A Delsarte–Yudin test of the axes through an eigenspace embedding of the truncated Witt graph as a ground state of 1/(r² + 1) on ℝP²¹

N = 506 undirected axes in ℝ²² act as classical particles. Two at an angle θ have the distance r = sin θ. The energy E sums 1/(r² + 1) over all 127765 pairs, and E₀ is its minimum. The candidate is the axes through the vertices of the truncated Witt graph, which is distance-regular with intersection array {15, 14, 12; 1, 1, 9}, projected on the eigenspace −8 of its adjacency matrix and normalized.

Bounds are rounded outwards (lower ones down, upper ones up). Unlike other decimals, differences from a bound (also as percentages) use its printed value.

A vertex has 15, 210, 280 others at graph distances 1, 2, 3. The eigenvalue equation for the inner products t_i at distance i reads 15t₁ = −8, 1 + 14t₂ = −8t₁, t₁ + 2t₂ + 12t₃ = −8t₂, so they are −8/15, 7/30, −3/20. Their squares sum to 23 over all vertices, which confirms the dimension 506/23 = 22. For axes these inner products are squared.

With t = cos²θ, a pair has f(t) = 1/(2 − t). The zonal polynomials of ℝP²¹ are P₁ = (22t − 1)/21, P₂ = (208t² − 48t + 1)/161, P₃ = (1456t³ − 728t² + 78t − 1)/805, P₄ = (8704t⁴ − 7168t³ + 1680t² − 112t + 1)/3105, P₅ = (330752t⁵ − 391680t⁴ + 152320t³ − 22400t² + 1050t − 7)/70035, … Decimals are calculated from unrounded values, and then rounded.
t | partners n | f | P₁ | P₂ | P₃ | P₄ | P₅
9/400 | 280 | 400/791 | −101/4200 | 11/70000 | 0.00050066 | −0.00024120 | 9.8830×10⁻⁵
49/900 | 210 | 900/1751 | 89/9450 | −2194/354375 | 0.0016444 | −0.00038591 | 7.2355×10⁻⁵
64/225 | 15 | 225/386 | 169/675 | 1313/50625 | −0.0052254 | −0.00093962 | 0.00052345
So E/N = ½ Σ n f = 129.13738. The candidate's structure factors S_k = 1 + Σ n P_k are S₁ = 0, S₂ = 299/2250, S₃ = 1.4071, S₄ = 0.83733, S₅ = 1.0507, so it's a 1-design. Any configuration's S_k are sums of squares, and for h = Σ c_k P_k,
2E/N = 506c₀ − h(1) + Σ n (f − h) + Σ_(k≥1) c_k S_k.
A bound needs h ≤ f and c₁, c₂, … ≥ 0.

Interpolating f at its own 9/400, 9/400, 49/900, 49/900, 64/225, 64/225 gives Newton coefficients 400/791, 160000/625681, 0.13143874, 0.06755846, 0.039379931, 0.022954623, and h = 0.51215221 + 0.2705551 P₁ + 0.12769106 P₂ + 0.054544554 P₃ + 0.020155838 P₄ + 0.004860521 P₅. It proves E₀/N ≥ 129.0795, and misses the candidate by (c₂S₂ + c₃S₃ + c₄S₄ + c₅S₅)/2 ≈ 0.0579.

In an ideal 2-design, the 505 partners would have Σt = 22, Σt² = 15/8. Radau quadrature puts them at 0 and the root of 176t − 15, that is at 0, 0.0852, with weights 246.87, 258.13. Let h touch f nearby. The divided differences of f at 0, 1/10, 1/10 are
order 0: 1/2, 10/19, 10/19
order 1: 5/19, 100/361
order 2: 50/361
Newton's products expand as
t = 1/22 + (21/22) P₁
t(t − 1/10) = 1/880 + (357/2860) P₁ + (161/208) P₂
So h = 1479/2888 + (1260/4693) P₁ + (4025/37544) P₂. The slack f − h = (50/361)t(t − 1/10)²/(2 − t) is nonnegative on [0, 1). Hence E₀/N ≥ (506c₀ − h(1))/2 = (506 × 1479/2888 − 641/722)/2, and
129.1222 ≤ E₀/N ≤ 129.1374.

These bounds differ by 0.0152, which is 8.4% of the 0.181 saved over random positions. Of the slack, 8.7% comes from t = 9/400, 5.6% from t = 49/900, 38.7% from t = 64/225 and 47.0% from S₂.

Lower degrees give 129.061 (degree 1, contacts at 0.044).